⁷⁵Rb in the f7/2–p3/2–p1/2–f5/2 shell model with pairing and quadrupole forces

⁷⁵Rb is modelled as 17 protons and 18 neutrons outside an inert ⁴⁰Ca core, in the finite basis of the orbits 0f7/2, 1p3/2, 1p1/2 and 0f5/2 at ε = 0, 2.1, 4 and 6.5 MeV. They interact only through isovector pairing of time-reversed states, with G = 0.4 MeV (so that a J = 0 pair in one orbit gains (j + ½)G), and the force −0.12 MeV·(r₁r₂/b²)² P₂(cos θ₁₂) between distinct nucleons, for oscillator orbitals of length b. Bound the ground-state energy E, the lowest of 21,691 levels.

Bounds are rounded outwards (lower ones down, upper ones up). Gaps come from the printed numbers, and each set of other percentages is rounded to sum to 100%, counting any unlisted rest.

Some diagonal elements of the interaction V, in MeV:
p1/2–p1/2, J = 0, 1: −0.40, 0
p1/2–f5/2, J = 2, 3: 0.07, −0.34 (T = 0) and −0.07, 0.34 (T = 1)
f5/2–f5/2, J = 0…5: −1.76, −0.36, −0.06, 0.23, 0.28, −0.20
Between J = 0 pairs in f7/2, p3/2, p1/2, f5/2, V ≈ [−2.18, −1.74, −0.80, −1.47; −1.74, −1.29, −1.25, −1.10; −0.80, −1.25, −0.40, −1.27; −1.47, −1.10, −1.27, −1.76].

Average over all determinants of protons (f7/2)⁸ (p3/2)⁴ (p1/2)² (f5/2)³, neutrons (f7/2)⁸ (p3/2)⁴ (p1/2)² (f5/2)⁴. Pair counts times means of the unrounded V, isospin 0 then 1, are 36·(−0.0643) + 84·0.0255 for f7/2–f7/2, 32·(−0.1080) + 96·0.1080 for f7/2–p3/2, 28·(−0.0116) + 84·0.0116 for f7/2–f5/2, 10·(−0.0972) + 18·0.0287 for p3/2–p3/2, 8·(−0.2430) + 24·0.2430 for p3/2–p1/2, 14·(−0.0240) + 42·0.0240 for p3/2–f5/2, 3·0 + 3·(−0.4000) for p1/2–p1/2, 7·(−0.1680) + 21·0.1680 for p1/2–f5/2 and 7·(−0.0793) + 14·0.0311 for f5/2–f5/2, with a mean of 0 for the other 64 pairs. With Σε = 78.3, this centroid gives E ≤ 90.83.

H is the sum over 595 pairs of V + (ε₁ + ε₂)/34, whose lowest eigenvalues, with their (J, T), are at least −5.226 (0, 1), −1.335 (1, 0), −1.181 (3, 0), −1.140 (2, 1), −1.108 (2, 0) and −1.058 (1, 0). So E ≥ 595·(−5.226) ≥ −3109.47. By Sasaki's bound one pair state holds at most (35 − 1)/2 = 17 pairs, so filling the multiplets gives E ≥ 51·(−5.226) + 51·(−1.335) + 119·(−1.181) + 255·(−1.140) + 85·(−1.108) + 34·(−1.058) ≥ −896.01.

Minimizing ⟨H⟩ over two-body density matrices that obey necessary conditions gives a lower bound. Coupled to good angular momentum, the matrix has 195 entries, with ⟨T²⟩ ≥ 3/4. D, Q and G require ⟨O†O⟩ ≥ 0 for O = aa, a†a† and a†a, and T1 and T2 require ⟨O†O + OO†⟩ ≥ 0 for a†a†a† and a†a†a, in blocks labelled by the rank and isospin of O. Where a row's optimum clearly violates a block not yet imposed, one is named.
conditions | blocks, largest size | E ≥ | gap | violated eigenvalue | time
D | 14, 8 | −3109.16 | 57871% | G(1, 0): −37 | 80 ms
DQ | 28, 8 | 50.47 | 631% | G(1, 0): −0.60 | 0.2 s
DG | 30, 13 | 68.72 | 301% | Q(3, 0): −0.12 | 0.3 s
DQG | 44, 13 | 81.15 | 75% | T2(5/2, 1/2): −0.055 | 0.3 s
+T1 | 63, 61 | 81.15 | 75% | T2(5/2, 1/2): −0.055 | 3 s
+T2 | 84, 183 | 82.79 | 46% | – | 52 s
From above, Hartree–Fock (0.9 s) gives 87.97 and diagonalization (21,691 states, 26 s) gives 85.31. So 82.79 ≤ E ≤ 85.31 MeV, with the lower bound from the +T2 row, whose own certificate isn't printed. Gaps to that upper bound are shares of 5.52 MeV, the trial state's gain below the centroid.

In the trial state, the DQG certificate's squares make up its gap of 4.16 MeV (G 76%, Q 24%). Of its 16 G blocks, these matter most. Listed, from unrounded values, are the lowest eigenvalue at the DQ optimum, the MeV lost if the block is dropped, its squares' value in the trial state, and the main transitions in its leading square.
block | eigenvalue | loss | value | transitions
(1, 0) | −0.60 | 1.9 | 0.60 | 69% f7/2→f7/2, 20% f5/2→f5/2, 8% p3/2→p3/2
(3, 0) | −0.60 | 0.68 | 0.82 | 40% p1/2→f7/2, 27% f5/2→f7/2, 15% f5/2→p3/2
(5, 0) | −0.60 | 0.35 | 0.59 | 47% p3/2→f7/2, 24% f5/2→f7/2, 11% f7/2→f7/2
(2, 0) | −0.60 | 0.23 | 0.29 | 64% f5/2→f7/2, 17% f5/2→p3/2, 4% p3/2→f5/2
(1, 1) | −0.07 | 0.088 | 0.58 | 42% f5/2→f7/2, 16% f5/2→p3/2, 10% f7/2→f7/2
(4, 0) | −0.46 | 0.061 | 0.24 | 88% p1/2→f7/2, 7% f7/2→p1/2, 5% f5/2→f7/2

The orbits' occupations (uncertified), and the number of pairs in the fullest J = 0 isotriplet, with I the total spin:
optimum | f7/2 | p3/2 | p1/2 | f5/2 | pairs | ⟨I²⟩
DQ | 15.16 | 7.04 | 3.21 | 9.59 | 12.05 | −115.7
DQG | 15.78 | 7.47 | 3.21 | 8.54 | 4.24 | 0.0
+T1 | 15.78 | 7.47 | 3.21 | 8.54 | 4.24 | 0.0
+T2 | 15.83 | 7.63 | 3.41 | 8.13 | 3.88 | 0.4
Hartree–Fock | 15.99 | 7.88 | 3.45 | 7.69 | 2.99 | 17.4
diagonalization | 15.92 | 7.78 | 3.52 | 7.78 | 3.37 | 8.8
The +T2 optimum is still no state, as an odd number of nucleons has ⟨I²⟩ ≥ 3/4.

With ⟨H⟩ ≤ 85.31 added, the last rung proves that the lowest state has, on average, 14.99 to 16.00 nucleons in f7/2, 6.30 to 8.00 in p3/2, 1.75 to 4.00 in p1/2 and 7.03 to 10.08 in f5/2.